An exciton moving across a magnetic field

An electron and a hole with mass ratio m_h/m_e = 3 have pseudomomentum K = 1 across a field B = 0.5, which puts their guiding centres K/B = 2 apart. In units with reduced mass and Coulomb coupling 1, their relative motion has H = ½(p + A)² + (3/128)(x − 2)² + (3/128)y² − 1/r, with A = (−0.125y, 0.125x, 0). Enclose E, the lowest level with even parity under z → −z, in the 3D continuum.

Bounds, including intermediate ones, are rounded outwards (lower ones down, upper ones up). Gaps and percentages come from the printed numbers.

Expanded, H = H₀ − 1/r with H₀ = ½p² + 0.03125ρ² − 0.09375x + 0.125L_z + 0.09375, where ρ² = x² + y². Its normal modes have Ω⁴ − (5/32)Ω² + 0.002197 = 0, or Ω = 0.125 and 0.375, and motion along z is free. So its spectrum in the sector starts at E₀ = 0.25.

By the diamagnetic inequality, 0.475(p + A)² − 1/r ≥ −0.5/0.95. The rest of H is at least 0.0488, so E ≥ −0.4776. Giving 0.31p² to the attraction puts its level n = 1 at −0.5/0.62. Then H₀ − 0.31p² has Ω⁴ − 0.07875Ω² + 6.602e-5 = 0, or Ω = 0.02911 and 0.2791; and a classical minimum of −93/832, so it's at least 0.0423. Together, E ≥ −0.7642. From above, the trial function e^(−λr) with nℓ, m = 1s, 0 has ⟨H⟩ = 0.5λ² − λ + 0.09375 + 0.0625/λ², and λ = 1.1 gives E ≤ −0.3495.

To prove E ≥ ε, show that H − ε has no negative eigenvalue. For a share t of the kinetic energy, write H − ε = [t(p² + λ²)/2 − 1/r] + W. The bracket is diagonal in the Sturmians, which are Coulomb functions with the common exponent λ and ⟨1/r⟩ = 1. Its entries are tλn − 1, with n = radial nodes + ℓ + 1, so only the first few are negative. If W ≥ 0, then W ≥ WP(PWP)⁻¹PW for any projector P (Aronszajn), and with P on a few Sturmians that leaves a finite matrix. For one function φ, with w = ⟨s, Wφ⟩ on each Sturmian s, the determinant changes sign, so that one negative eigenvalue is lifted, if ⟨φ, Wφ⟩ + Σw²/(tλn − 1) < 0. Sturmians left out of a table have w = 0.

Take t = 0.6, λ = 1.2 and ε = −0.383. Then H₀ − 0.3p² has Ω⁴ − 0.08125Ω² + 8.78906e-5 = 0, or Ω = 0.0331139 and 0.283114; and a classical minimum of −0.09375, so it's at least 0.064363. That is at least ε + tλ²/2 = 0.049, so W ≥ 0. For the single Sturmian φ with nℓ, m = 1s, 0, which L_z annihilates,
  Wφ = [0.48/r − 0.24325 + 0.03125ρ² − 0.09375x]φ.
The table has each operator's element between s and φ at λ = 1. By scaling, w is their sum with the weights −0.24325/1.2 ≈ −0.202708, 0.03125/1.2³ ≈ 0.0180845 and −0.09375/1.2² ≈ −0.0651042, plus 0.48 for s = φ.
s (nℓ, m) | overlap | ρ² | x | w | tλn − 1 | w²/(tλn − 1)
1s, 0 | 1 | 2 | 0 | 0.31346 | −0.28 | −0.35092
2s, 0 | −√2/2 | −3√2 | 0 | 0.066610 | 0.44 | 0.010084
2p, 1 | 0 | 0 | −1 | 0.065104 | 0.44 | 0.0096330
2p, −1 | 0 | 0 | 1 | −0.065104 | 0.44 | 0.0096330
3s, 0 | 0 | 2√3 | 0 | 0.062647 | 1.16 | 0.0033833
3p, 1 | 0 | 0 | 1/2 | −0.032552 | 1.16 | 9.13e-4
3p, −1 | 0 | 0 | −1/2 | 0.032552 | 1.16 | 9.13e-4
3d, 0 | 0 | −√6 | 0 | −0.044298 | 1.16 | 0.00169
4s, 0 | 0 | −1 | 0 | −0.018085 | 1.88 | 1.74e-4
4d, 0 | 0 | 1 | 0 | 0.018085 | 1.88 | 1.74e-4
The last column and ⟨φ, Wφ⟩ = 0.31346 add up to −8.6e-4 < 0. That lifts the bracket's only negative entry, so E ≥ −0.383.

A mixture φ = Σ c·s does better, at t = 0.63, λ = 1.1 and ε = −0.371. Then H₀ − 0.315p² has Ω⁴ − 0.0775Ω² + 5.625e-5 = 0, or Ω = 0.027069 and 0.27707; and a classical minimum of −63/512, so it's at least 0.029022. That covers ε + tλ²/2 = 0.01015. With ⟨X⟩ for ⟨s, Xφ⟩ at λ = 1.1,
  w = ⟨s, Wφ⟩ = 0.407·n·c − 0.14025⟨1⟩ + 0.03125⟨ρ²⟩ − 0.09375⟨x⟩ + 0.125⟨L_z⟩.
s (nℓ, m) | c | ⟨1⟩ | ⟨ρ²⟩ | ⟨x⟩ | ⟨L_z⟩ | w | tλn − 1 | w²/(tλn − 1)
1s, 0 | 15 | 13.636 | 22.539 | 1.6529 | 0 | 4.7419 | −0.307 | −73.243
2s, 0 | 0 | −9.64237 | −47.8134 | −3.50631 | 0 | 0.18689 | 0.386 | 0.0905
2p, 1 | −1 | −1.81818 | −9.01578 | −12.3967 | −1.81818 | 0.094175 | 0.386 | 0.0230
2p, −1 | 1 | 1.81818 | 9.01578 | 12.3967 | −1.81818 | −0.54872 | 0.386 | 0.78004
3s, 0 | 0 | 0 | 39.0395 | 2.86289 | 0 | 0.95159 | 1.079 | 0.83922
3p, 1 | 0 | 0.909091 | 13.5237 | 6.19835 | 0.909091 | −0.17234 | 1.079 | 0.0275
3p, −1 | 0 | −0.909091 | −13.5237 | −6.19835 | 0.909091 | 0.39962 | 1.079 | 0.148
3d, 2 | 0 | 0 | 0 | 2.4793 | 0 | −0.23243 | 1.079 | 0.0501
3d, 0 | 0 | 0 | −27.605 | −2.0244 | 0 | −0.67287 | 1.079 | 0.420
3d, −2 | 0 | 0 | 0 | 2.4793 | 0 | −0.23243 | 1.079 | 0.0501
4s, 0 | 0 | 0 | −11.2697 | −0.826446 | 0 | −0.27470 | 1.772 | 0.0426
4p, 1 | 0 | 0 | −8.5531 | 0 | 0 | −0.26728 | 1.772 | 0.0403
4p, −1 | 0 | 0 | 8.5531 | 0 | 0 | 0.26728 | 1.772 | 0.0403
4d, 2 | 0 | 0 | 0 | −1.01219 | 0 | 0.094893 | 1.772 | 0.00508
4d, 0 | 0 | 0 | 11.2697 | 0.826446 | 0 | 0.27470 | 1.772 | 0.0426
4d, −2 | 0 | 0 | 0 | −1.01219 | 0 | 0.094893 | 1.772 | 0.00508
4f, 1 | 0 | 0 | 4.6557 | 0 | 0 | 0.14549 | 1.772 | 0.0119
4f, −1 | 0 | 0 | −4.6557 | 0 | 0 | −0.14549 | 1.772 | 0.0119
5p, 1 | 0 | 0 | 2.0160 | 0 | 0 | 0.063000 | 2.465 | 0.00161
5p, −1 | 0 | 0 | −2.0160 | 0 | 0 | −0.063000 | 2.465 | 0.00161
5f, 1 | 0 | 0 | −1.64605 | 0 | 0 | −0.051439 | 2.465 | 0.00107
5f, −1 | 0 | 0 | 1.64605 | 0 | 0 | 0.051439 | 2.465 | 0.00107
Here Σ cw = 70.49 and the last column sums to −70.61. Their total is negative, so E ≥ −0.371.

Now P takes all Sturmians with n ≤ N. The upper bound is Rayleigh–Ritz's in the same shells, with its own λ, and both are checked in interval arithmetic.
N | functions | λ | t | lower | upper | gap/binding | seconds, given λ
1 | 1 | 1.2 | 0.6 | −0.383 | −0.349 | 0.055 | 0.02
2 | 4 | 1.4 | 0.5 | −0.3686 | −0.3622 | 0.010 | 0.02
3 | 10 | 1.4 | 0.5 | −0.36534 | −0.36420 | 0.0019 | 0.02
5 | 35 | 1.4 | 0.5 | −0.364759 | −0.364728 | 5.0e-5 | 0.03
7 | 84 | 1.4 | 0.5 | −0.36474333 | −0.36474195 | 2.2e-6 | 0.05
10 | 220 | 1.4 | 0.5 | −0.364742513 | −0.364742493 | 3.3e-8 | 0.3
The binding energy obeys 0.614742493 ≤ E₀ − E ≤ 0.614742513, and relative gaps use its lower end. The earlier lower bounds fall short of the best upper one by 18% (diamagnetic inequality), 65% (shared kinetic energy), 3.0% (one-function projection) and 1.0% (mixture).

Perturbation theory from −1/2 adds 5/32 at first order, and −0.01400 (ℓ = 0), −0.01978 (ℓ = 1) and −5/1536 (ℓ = 2) at second order. Its total, −0.3808, is below the best lower bound by 2.6% of the binding energy.

Keeping only the lowest angular momenta, at N = 5 and the same λ, with t searched afresh:
max ℓ | its weight in ψ at N = 10 (uncertified) | lower | upper
0 | 0.9778 | −0.3747 | −0.352
1 | 0.0205 | −0.36552 | −0.3635
2 | 0.0015 | −0.364834 | −0.36458
3 | 1.5e-4 | −0.364765 | −0.364719

The best Ritz function's moments (uncertified), with the first trial's in brackets, are ⟨1/r⟩ ≈ 1.05 (1.10), ⟨x²⟩ ≈ 0.885 (0.826), ⟨y²⟩ ≈ 0.771 (0.826), ⟨z²⟩ ≈ 0.920 (0.826), ⟨x⟩ ≈ 0.251 (0) and ⟨L_z⟩ ≈ −0.00912 (0).

Varying m_h/m_e, which leaves E₀ the same:
m_h/m_e | binding at least | at most
1.25 | 0.59294 | 0.59295
2 | 0.60175 | 0.60177
3 | 0.61474 | 0.61475
5 | 0.63407 | 0.63408

The sector's lowest level of H + gx is concave in g, and its slope is the mean ⟨x⟩. So the chords between lower bounds at ±g and E ≤ −0.364742493 enclose that mean.
g | lower at g | lower at −g | mean ≥ | ≤
0.03 | −0.358565421 | −0.373774040 | 0.205 | 0.302
0.003 | −0.364004329 | −0.365508991 | 0.2460 | 0.2555
0.0003 | −0.364667429 | −0.364817879 | 0.2502 | 0.2513
The exciton's velocity is dE/dK = 0.09375·(2 − ⟨x⟩), so 0.16394 ≤ dE/dK ≤ 0.16405, against 0.1875 without the field.